Is there a gap in a qutrit chain with the move 02 ↔ 11?

Each site of an infinite chain has the states |0⟩, |1⟩, |2⟩, and H = Σhᵢ, where hᵢ acts on 2 consecutive sites as P₁ + (1/2)P₂, with orthogonal projectors on
P₁: |02⟩ − |11⟩
P₂: |10⟩
Bound Δ, the infimum of the positive spectrum over all finite defects and domain walls between zero-energy states.

All bounds are rounded outwards (lower ones down, upper ones up). The percentage width comes from the printed bounds.

The moves conserve the count N(1) + 2N(2). Up to period 3, the repeating patterns on which no term acts are 0, 2, 12, 012 and 122.

Upper bounds. H maps a finite defect in such patterns only to other shapes and positions of it, and any positive level among these is at least Δ. A search of thousands of defects for low levels gave these examples:
- …000 222… and …000 11 222… form a closed class, which stays in place. On it 2H = [[1,−1], [−1,1]]. Here there is 1 zero mode, and the next level is 1.
- …000 2 000… and …000 11 000… form a closed class, which stays in place. On it 2H = [[1,−1], [−1,2]]. Here the lowest level is (3 − √5)/4 ≤ 0.1910.
- …000 10 222…, …000 111 222… and …000 21 222… form a closed class, which stays in place. On it 2H = [[2,−1,0], [−1,2,−1], [0,−1,1]]. Here the lowest level is at most 0.0990312, a root of 8x³ − 20x² + 12x − 1.

On 3 sites, h₁+h₂ splits the strings on which it acts into connected classes:
002 011 (and 2 more with this spectrum): [[1,−1], [−1,1]]/2, eigenvalues 0, 1
010 (and 3 more with this spectrum): 1/2
020 110: [[1,−1], [−1,2]]/2, characteristic polynomial 4x² − 6x + 1, eigenvalues (3 − √5)/4, (3 + √5)/4
021 102 111: [[1,0,−1], [0,2,−1], [−1,−1,2]]/2, characteristic polynomial 8x³ − 20x² + 12x − 1, eigenvalues 0.0990, 0.777, 1.62

Lower bounds. Let εₘ be the least nonzero level of m consecutive terms with open ends. Terms more than 1 apart commute, so their products are ≥ 0, and ‖h‖ ≤ 1. Squaring the block and adding its translates, as Knabe did, then gives Δ ≥ (mεₘ − 1)/(m − 1), which no length below makes positive. Gosset and Mozgunov's weights j(m + 1 − j) on the terms give (ε₇ − 1/12) at m = 7. More flexibly, a semidefinite program makes Σᵢⱼhᵢhⱼ/(m − |i − j|) − γΣhᵢ/m + Y⊗1 − 1⊗Y ≥ 0 on the block, where Y acts on the excited states of m − 1 terms, within each class of strings that they connect. Over all translates Y cancels and only distant products are missing, so H² ≥ γH and Δ ≥ γ.
m | largest matrix | εₘ ≥ | in the class of | Gosset–Mozgunov | unknowns in Y | γ | seconds
2 | 3 | 0.0990 | 021 | none | 2 | fails (≈ −0.47) | 0.02
3 | 5 | 0.0990 | 0021 | none | 16 | 0.0990311 | 0.1
4 | 8 | 0.0990 | 00021 | none | – | not run | 0.03
5 | 13 | 0.0990 | 000021 | none | – | not run | 0.09
6 | 21 | 0.0990 | 0000021 | none | – | not run | 0.2
7 | 34 | 0.0990 | 00000021 | 0.0156 | – | not run | 0.7

What mattered at m = 3. Each version of that inequality is limited by a worst block state (uncertified), whose products at distance 0, 1, … add up to about the best γ, in units of its energy. With Y = 0 it has 20, 53, 27% of its energy on successive terms (averaged over degenerate states), whereas Y forces equal shares.
version | % of its energy in the leading parts of h | products by distance | γ
Y = 0 | P₁: 56, P₂: 44 | 0.782, −1.011, ≈0 | none
no products beyond distance 1 | P₂: 73, P₁: 27 | 0.6358, −0.5426 | 0.0931
full | P₂: 54, P₁: 46 | 0.7284, −0.6294, ≈0 | 0.0990311

So 0.0990311 ≤ Δ ≤ 0.0990312, a width of under 0.001% of the upper bound.